Temple's bound for Li₄H₅¹⁶⁺ as a centred tetrahedron with a larger concentric inverted tetrahedron

Nucleus 1 (charge 1) is at the origin; nuclei 2–5 (charge 3) are 1.2 from the origin along (1,1,1), (1,−1,−1), (−1,1,−1) and (−1,−1,1); nuclei 6–9 (charge 1) are 1.8 from the origin along (−1,−1,−1), (−1,1,1), (1,−1,1) and (1,1,−1). They are held fixed. An electron in ℝ³, at distances r₁, …, r₉ from them, has H = −½Δ − 1/r₁ − 3/r₂ − 3/r₃ − 3/r₄ − 3/r₅ − 1/r₆ − 1/r₇ − 1/r₈ − 1/r₉ in atomic units. We enclose its ground energy E from a trial function's mean ⟨H⟩ and variance σ².

Bounds are rounded outwards (lower ones down, upper ones up), and gaps come from the printed numbers. Each basis's ⟨H⟩ and Eckart's numerator are rounded up, and ρ and Eckart's denominator down.

The point group Td makes the sites within {2–5} and {6–9} equivalent. The distances, which the sums use unrounded, are
site | to 1 | to 2–5 | to 6–9 | others' charge/distance, summed | ⟨H⟩ in its 1s orbital
1 | – | 1.2 (×4) | 1.8 (×4) | 12.2 | −10.6
2 | 1.2 | 1.96 (×3) | 1.8 (×3), 3 | 7.43 | −11.9
6 | 1.8 | 1.8 (×3), 3 | 2.94 (×3) | 7.58 | −7.63

The ground state has no node, so the group leaves it unchanged, and all trial functions below are invariant too. If ρ is at most the next level of that symmetry, then ⟨(H−E)(H−ρ)⟩ ≥ 0, so E ≥ ⟨H⟩ − σ²/(ρ − ⟨H⟩) once ⟨H⟩ < ρ. Birman–Schwinger with N Sturmian shells on each of the 9 sites and a bounded tail certifies these floors under the first three such levels:
N | lowest | second | third | time
2 | −29.4 | −20.1 | −20.1 | 20 ms
4 | −17.0 | −12.2 | −9.65 | 20 ms
6 | −13.7 | −11.0 | −8.32 | 30 ms
8 | −13.1 | −10.4 | −8.07 | 50 ms
12 | −12.9 | −10.1 | −7.96 | 0.2 s
20 | −12.85 | −9.957 | −7.916 | 8.1 s
So take ρ = −9.96.

As a first trial function u, add up
7e^(−0.5r₁²) + 8e^(−2.5r₁²) + e^(−15r₁²);
−e^(−0.5rᵢ²) + 7e^(−2.5rᵢ²) + 10e^(−15rᵢ²) for i = 2–5.
With T = −½Δ and V = T − H, normalized u has ⟨T⟩ = 2.39, ⟨V⟩ = 15.12, ‖Tu‖² = 31.1, 2⟨Tu,Vu⟩ = 122.5 and ⟨V²⟩ = 265.7. So ⟨H⟩ is in [−12.74, −12.73] and σ² = ‖Hu‖² − ⟨H⟩² ≈ 31.1 − 122.5 + 265.7 − 162.1, from unrounded integrals, is at most 12.2, which gives E ≥ −12.74 − 12.2/2.77 ≥ −17.2.

Now give each site Gaussians with exponents 0.12×2.5ʲ, j = 0–31 for s, 1–10 for p, 1–6 for d and 2–4 for f, and keep their combinations of that symmetry; the interval integrals take 29 s. Temple uses the Ritz vector, and Lehmann's bound is Temple's maximized over the basis, which grows in j or in angular momentum, whichever gives the smaller σ². The split is the percentage of σ² within 0.05 of a site, from 0.05 to 0.5, and beyond 0.5 (uncertified).
basis | size | ⟨H⟩ | σ² ≤ | split | Temple | Lehmann | its gap/(−E)
s, j≤3 | 12 | −12.47 | 8.05 | 35/54/11 | −15.7 | −13.7 | 9.6%
sp, j≤3 | 18 | −12.52 | 8.34 | 37/53/10 | −15.8 | −13.7 | 9.2%
spd, j≤3 | 24 | −12.53 | 8.48 | 38/53/9 | −15.9 | −13.6 | 8.3%
spdf, j≤3 | 34 | −12.56 | 9.12 | 41/50/9 | −16.1 | −13.6 | 8.1%
spdf, j≤6 | 60 | −12.818 | 9.34 | 86/14/<1 | −16.09 | −13.13 | 2.4%
spdf, j≤10 | 80 | −12.8319 | 2.05 | 99/1/<1 | −13.546 | −12.904 | 0.56%
spdf, j≤15 | 95 | −12.8320 | 0.217 | 100/<1/<1 | −12.908 | −12.854 | 0.17%
spdf, j≤20 | 110 | −12.83200 | 0.0222 | 100/<1/<1 | −12.8398 | −12.8379 | 0.046%
spdf, j≤25 | 125 | −12.832000 | 0.00237 | 95/2/3 | −12.83283 | −12.83279 | 0.0062%
spdf, j≤31 | 143 | −12.8320009 | 0.000274 | 58/18/24 | −12.832097 | −12.832094 | 0.00073%
In the last row Temple's bound is 0.000274/2.87 ≈ 9.5×10⁻⁵ under ⟨H⟩, and beats the Sturmian floor −12.85.

Raising the top exponent from 111759 to 1.1×10⁷ divides σ² by 9.8 and lifts Temple's bound by 0.068, while the unrounded ⟨H⟩ moves by 7×10⁻⁸. A missing cusp costs variance in proportion to (charge × ψ)² at the site. The best ψ has |ψ| = 0.68 at {1}, |ψ| = 1.1 at {2–5} and |ψ| = 0.027 at {6–9}, which, counting every site, predicts shares of 1%, 99% and <1%; within 0.05 of the sites, the row spdf, j≤15 has 1%, 99% and <1%. In the row spdf, j≤6, Lehmann's vector cuts Temple's error, measured from −12.8320009, 11-fold although only 62% of it is the wanted state; 38% is the last row's second Ritz state, at −9.93.

Leaving out some of the 143 functions moves the two unrounded bounds as follows:
left out | ⟨H⟩ rises by | Lehmann falls by
j>10 | 6.8×10⁻⁵ | 0.071
exponents up to 0.3 | 3.4×10⁻⁷ | 2.1×10⁻⁶
p | 0.0044 | 0.023
d | 0.00021 | 0.0019
f | 6.6×10⁻⁵ | 0.00059
those on {1} | 0.0098 | 0.010
those on {2–5} | 0.35 | 0.20
those on {6–9} | 0.00012 | 0.0010

The second level's floor from N = 2, −20.1, is under E itself and can't serve as ρ. With ρ = −12.2 from N = 4, Temple's last gap would be 0.00043 in place of 9.5×10⁻⁵. Ignoring symmetry, ρ couldn't exceed the first excited level, about −11.946 (uncertified), which would widen the gap at least 3.2-fold. Lehmann's method with two levels under ρ = −7.92 gives E ≥ −12.832055. Its floor for the second level of this symmetry, with the second Ritz value, puts that level in [−9.93063, −9.93032], which is [2.90137, 2.90174] above E. By Eckart's inequality, at most (⟨H⟩ − E)/(ρ − E) ≤ 5.5×10⁻⁵/2.87 ≤ 2.0×10⁻⁵ of the last Ritz vector's squared norm lies outside the true state. Altogether −12.832055 ≤ E ≤ −12.8320009.